The ground-state spin of spins 3/2 on a gyroelongated pentagonal pyramid

All 11 sites have spin s = 3/2. H = Σ J Sᵢ·Sⱼ over 25 bonds:
J = 1 on the path 1–2–…–10, 1–5, 1–6, 1–7, 1–11, 2–7, 2–8, 2–11, 3–8, 3–9, 3–11, 4–9, 4–10, 4–11, 5–10, 5–11, 6–10
Without diagonalizing, which total spin from 1/2 to 33/2 has the least energy E(S)? M is the total Sᶻ.

Bounds are rounded outwards (lower ones down, upper ones up). Differences and the percentage come from the printed bounds.

Lieb–Mattis fails on the loop 1–2–7–1, with its 3 antiferromagnetic bonds. A best collinear state turns 2, 4, 5, 6, 8 down and frustrates 1–7, 1–11, 2–8, 3–9, 3–11, 4–5, 5–6, 9–10, for an energy −56.25 + 2×18 = −20.25 and |M| = 3/2.

S(A) sums the spins on the sites A, and a ⊗ b → c gives the sizes of two spins and of their sum. In a coupled state Sᵢ acts as gᵢS(A) (projection theorem), with g = 1 at first. Joining A to B adds the energy K times the product S(A)·S(B), where K = Σ J gᵢgⱼ over the bonds between them:
  Align S(1,3) to 3: g = 1/2.
  Align S(4,6) to 3: g = 1/2.
  Align S(7,9) to 3: g = 1/2.
  S(4,6) with S₁₀, 3 ⊗ 3/2 → 5/2: product (8.75 − 12 − 3.75)/2 = −3.5, K = 2×1×(1/2) = 1, energy −3.5; g scales by (12 − 3.5)/8.75 = 34/35 and 1/35.
  S(4,6,10) with S₅, 5/2 ⊗ 3/2 → 1: product (2 − 8.75 − 3.75)/2 = −5.25, K = 2×1×(17/35) + 1×(1/35) = 1, energy −5.25; g scales by (8.75 − 5.25)/2 = 7/4 and −3/4.
  S(4,5,6,10) with S(7,9), 1 ⊗ 3 → 2: product (6 − 2 − 12)/2 = −4, K = 2×1×(1/2)×(17/20) + 1×(1/20)×(1/2) = 0.875, energy −3.5; g scales by (2 − 4)/6 = −1/3 and 4/3.
  S(1,3) with S₁₁, 3 ⊗ 3/2 → 3/2: product (3.75 − 12 − 3.75)/2 = −6, K = 2×1×(1/2) = 1, energy −6; g scales by (12 − 6)/3.75 = 8/5 and −3/5.
  S₂ with S(4,5,6,7,9,10), 3/2 ⊗ 2 → 7/2: product (15.75 − 3.75 − 6)/2 = 3, K = 1×(2/3) = 2/3, energy 2; g scales by (3.75 + 3)/15.75 = 3/7 and 4/7.
  S(1,3,11) with S₈, 3/2 ⊗ 3/2 → 3: product (12 − 3.75 − 3.75)/2 = 2.25, K = 1×(4/5) = 0.8, energy 1.8; g scales by 1/2 and 1/2.
  S(1,3,8,11) with S(2,4,5,6,7,9,10), 3 ⊗ 7/2 → 1/2: product (0.75 − 12 − 15.75)/2 = −13.5, K = 22/21, energy −99/7.
So min E ≤ −2×3.5 − 5.25 − 6 + 2 + 1.8 − 99/7 = −4003/140, with S = 1/2. A matrix-product state certifies E(1/2) ≤ −33.703. Any sector with a lower bound above that is out.

Split H − 5.55M into solvable pieces, whose minima add up to a lower bound. M′ is a piece's own M:
  0.5 S₆·S₇ − M′ is least at 3/2 ⊗ 3/2 → 1: 0.5×(−2.75) − 1×1 = −2.375; likewise S₆·S₁₀, S₇·S₈, S₈·S₉ and S₉·S₁₀
  0.25 S(1,2,7)² − 1.05M′ is least at spin 3/2: 0.25×3.75 − 1.05×(3/2) = −0.6375; likewise S(1,5,6)², S(2,3,8)², S(3,4,9)² and S(4,5,10)²
  0.25 S(1,2,11)² − 1.1M′ is least at spin 3/2: 0.25×3.75 − 1.1×(3/2) = −0.7125; likewise S(1,5,11)², S(2,3,11)², S(3,4,11)² and S(4,5,11)²
  0.25 S(1,6,7)² − 1.25M′ is least at spin 3/2: 0.25×3.75 − 1.25×(3/2) = −0.9375; likewise S(2,7,8)², S(3,8,9)², S(4,9,10)² and S(5,6,10)²
Bonds in several pieces get their full J: 2×0.5 = 1 on 1–2, 1–6, 1–11, 6–7 (and bonds equivalent by symmetry). The pieces' fields total 1.25 + 2×1.1 + 2×1.05 = 5.55 on 1…5; 2×1.25 + 1.05 + 2×1 = 5.55 on 6…10; 5×1.1 = 5.5 on 11. The field missing on single spins costs at most 0.05×(3/2) = 0.075. Subtract the squares' s(s+1) terms, 42.1875. The sum is −5×2.375 − 5×0.6375 − 5×0.7125 − 5×0.9375 − 0.075 − 42.1875 = −65.575, so at M = S, E(S) ≥ −65.575 + 5.55S. That reaches −33.703 at S ≈ 5.74, and excludes S ≥ 13/2.

A moment bound minimizes ⟨H⟩ requiring only ⟨O†O⟩ ≥ 0 for spin polynomials O of a given degree (at degree 3, scalars and vectors on connected sites), and that S² acts as S(S+1) in the moments used. Optimality adds two facts about a sector's lowest state: ⟨[H, Sᵢ·Sⱼ×Sₖ]⟩ = 0, and ⟨[O, [H, O]]⟩ ≥ 0 for O = Σ c Sᵢ·Sⱼ. Certified bounds on E(S) (costs are for S = 1/2), with a dash where one wasn't run:
S | multiplets | degree 1 (9 moments, <0.1 s) ≥ | degree 2 (189, 0.2 s) ≥ | + optimality (189, 0.2 s) ≥ | + degree 3 (1794, 5 s) ≥ | trial ≤
1/2 | 29,150 | −44.699 | −35.225 | −34.969 | −34.308 | −33.703
3/2 | 52,844 | −44.023 | −34.405 | −34.161 | −33.552 | −32.888
5/2 | 67,232 | −42.705 | −32.930 | – | – | –
7/2 | 71,060 | −40.754 | −30.809 | – | – | –
9/2 | 65,680 | −38.172 | −28.042 | – | – | –
11/2 | 54,220 | −34.959 | −24.628 | – | – | –
The spins not listed are already excluded.

Degree 1 removes none; degree 2 removes S = 5/2 to 11/2; optimality removes none; degree 3 removes S = 3/2. E(1/2) is enclosed to 0.605 (1.8% of 33.703). So the ground state has S = 1/2, and not the collinear 3/2. The lowest level of another spin lies between −33.552 + 33.703 = 0.151 and −32.888 + 34.308 = 1.42 higher. In H − hM, no higher spin crosses before h = 0.151.

Uncertified, symmetrized ⟨Sᵢ·Sⱼ⟩ at S = 1/2 in the last relaxation (trial state in brackets), for one bond of each symmetry class: −1.80 (−1.83) on 1–2, −0.97 (−0.95) on 1–6, −0.95 (−0.87) on 1–11, −2.16 (−2.15) on 6–7.